Bounds on ground-state correlations in the attractive Hubbard model on the chain at n = 7/8

Spin-½ electrons move on an infinite one-dimensional lattice. The bonds are j–(j+1). Each site has two bonds.

  H = −Σ_bonds t T_ij + Σ_sites U d_i,

with T_ij = Σ_σ (c†_iσ c_jσ + h.c.), n_i = n_i↑ + n_i↓ and d_i = n_i↑ n_i↓. Here t = 1 and U = −4. There are n = 7/8 electrons per site, and e is the ground-state energy per site. What can be proved about ⟨d_0⟩ and ⟨S_0·S_1⟩, with S_i the spin at i, and about other local means, in any ground state averaged over the translations and point symmetries of H?

Bounds and proved ranges are rounded outwards (lower ends down, upper ends up), and a tiny safety margin can shift even round values. Percentages and ratios come from the printed numbers.

Averaging also over spin rotations changes none of the means bounded here. The state's expectation values (moments) have the given density, and obey four more kinds of constraint. Minimizing and maximizing a mean over all symmetric moments that do so is a semidefinite program, whose dual certifies the range.

Positivity: ⟨O†O⟩ ≥ 0 for every O on one bond, and for all linear combinations of the following. Operators are taken from windows: those of radius 0 to 7, counted in bonds, around the site 0 hold 1, 3, 5, 7, 9, 11, 13 and 15 sites. The largest supplies c_i; b_i. That of radius 4 supplies S_i; {n_i, n_i²}; c_i c_i; c†_i c_j; c_i c_j; ñ_i c_j; S_i c_j; c†_i c_j c_j; S_i S_j; S_i c_l; ñ_i c_l. Here a pair i, j is a bond; l is two bonds from i; ñ_i = n_i − 1; b_iσ = (2n_i,−σ − 1)c_iσ. Adjoints and all spin components are included. Positivity is also imposed for all O on the sites 0 1 2. These involve 759 moments and give e ≥ −2.3375.

Energy: a ground state lies below every trial state. Uncorrelated sites, filled at random so as to minimize just the on-site terms, have energy −1.75. A BCS state (on-site pair amplitudes up to 0.38) gives e ≤ −2.2106. Matrix-product states of bond dimension 16, 40 and 100 give e ≤ −2.3084, −2.3102 and −2.3104. So the moments' energy is held below −2.3104.

Stationarity: ⟨[H, O]⟩ = 0 for every number-conserving O. A search among O of low degree gave 16 independent equations with no new moments, raising the bound to −2.3370. An example follows. We write P_ij = c†_i↑ c†_i↓ c_j↓ c_j↑ + h.c., X_ij = Σ_σ (c†_iσ c_jσ + h.c.) n_i,−σ, Y_ij = Σ_σ (c†_iσ c_jσ + h.c.)(n_i,−σ − n_j,−σ)², S_ij = ½ c†_i σ c_j + h.c. (σ being the Pauli matrices) and R_kij = c†_k↑ c†_k↓ (c_i↓ c_j↑ + c_j↓ c_i↑) + h.c.
O = Σ_σ n_i,−σ c†_iσ c_jσ − h.c., with i = 2, j = 1, gives after merging equivalent terms
  4⟨d_1⟩ − ⟨n_1 n_2⟩ + 4⟨S_1·S_2⟩ + 2⟨P_12⟩ − 2⟨Y_12⟩ + ⟨X_02⟩ − 0.5⟨n_2 T_13⟩ + 2⟨S_2·S_13⟩ + ⟨R_213⟩ = 0.
From the best trial state's unrounded means these terms are about 1.357, −0.368, −0.254, 0.848, −1.630, 0.020, 0.057, −0.262 and 0.232, which cancel to three decimals. Without stationarity, the moments found at the lowest and highest ⟨d_0⟩ make it −0.57 and 0.64.

Stability: the state is a ground state of H − μN for some chemical potential μ, so ⟨O†[H − μN, O]⟩ ≥ 0. This is imposed for linear combinations of one-site operators from the window of radius 4. Since μ is unknown, they have to conserve N. For Hermitian O it is the sum rule ⟨[O, [H, O]]⟩ ≥ 0:
  O = d_0 gives 2⟨X_01⟩ ≥ 0;
  O = n_0 gives 2⟨T_01⟩ ≥ 0.

The table has the proved ranges as constraints are added, and then as some are weakened again.
constraints | ⟨d_0⟩ | ⟨S_0·S_1⟩ | seconds
single bonds and energy | 0.1483 to 0.4235 | −0.4200 to −0.0204 | <0.1
positivity and energy | 0.3007 to 0.3750 | −0.0921 to −0.0415 | 7
+ stationarity | 0.3154 to 0.3520 | −0.0741 to −0.0589 | 6
+ stability | 0.3154 to 0.3520 | −0.0741 to −0.0589 | 6
all four, with the mean-field ceiling −2.2106 | 0.2745 to 0.3723 | −0.0935 to −0.0431 | 6
no energy ceiling | 0.0000 to 0.4376 | −0.2957 to 0.2188 | 4
no energy ceiling and no stability | 0.0000 to 0.4376 | −0.3439 to 0.2188 | 4
For ⟨d_0⟩, stationarity narrows the range by 51%. With no ceiling it is 12 times as wide. For ⟨S_0·S_1⟩, stationarity narrows the range by 70%. With no ceiling it is 34 times as wide, and there stability cuts 8.6% of the range.

With all constraints, the proved ranges are these, beside uncertified values.
mean | bonds apart | proved range | best trial state | mean field
⟨d_0⟩ | 0 | 0.3154 to 0.3520 | 0.3394 | 0.3376
⟨T_01⟩ | 1 | 0.902 to 1.049 | 0.953 | 0.860
⟨T_02⟩ | 2 | 0.050 to 0.233 | 0.138 | 0.087
⟨T_03⟩ | 3 | −0.317 to −0.026 | −0.161 | −0.087
⟨T_04⟩ | 4 | −0.244 to 0.097 | −0.076 | −0.025
⟨S_0·S_1⟩ | 1 | −0.0741 to −0.0589 | −0.0636 | −0.0704
⟨S_0·S_2⟩ | 2 | −0.024 to 0.007 | −0.007 | −0.004
⟨S_0·S_3⟩ | 3 | −0.035 to 0.029 | −0.002 | −0.001
⟨S_0·S_4⟩ | 4 | −0.044 to 0.043 | −0.001 | −0.0001
⟨n_0 n_1⟩ | 1 | 0.211 to 0.515 | 0.368 | 0.674
⟨n_0 n_2⟩ | 2 | 0.622 to 1.119 | 0.852 | 0.768
⟨n_0 n_3⟩ | 3 | 0.321 to 1.055 | 0.703 | 0.765
⟨n_0 n_4⟩ | 4 | 0.273 to 1.293 | 0.770 | 0.766
⟨P_01⟩ | 1 | 0.311 to 0.506 | 0.424 | 0.385
⟨P_02⟩ | 2 | −0.035 to 0.370 | 0.149 | 0.293
⟨P_03⟩ | 3 | −0.325 to 0.462 | 0.124 | 0.293

The sign of the spin correlation is antiferromagnetic for ⟨S_0·S_1⟩, and left open for ⟨S_0·S_2⟩, ⟨S_0·S_3⟩ and ⟨S_0·S_4⟩. The ranges exclude the mean-field value of ⟨T_01⟩ and ⟨n_0 n_1⟩. The energy itself is known to 4.7% of the 0.5604 gained over the uncorrelated sites: −2.3370 ≤ e ≤ −2.3104.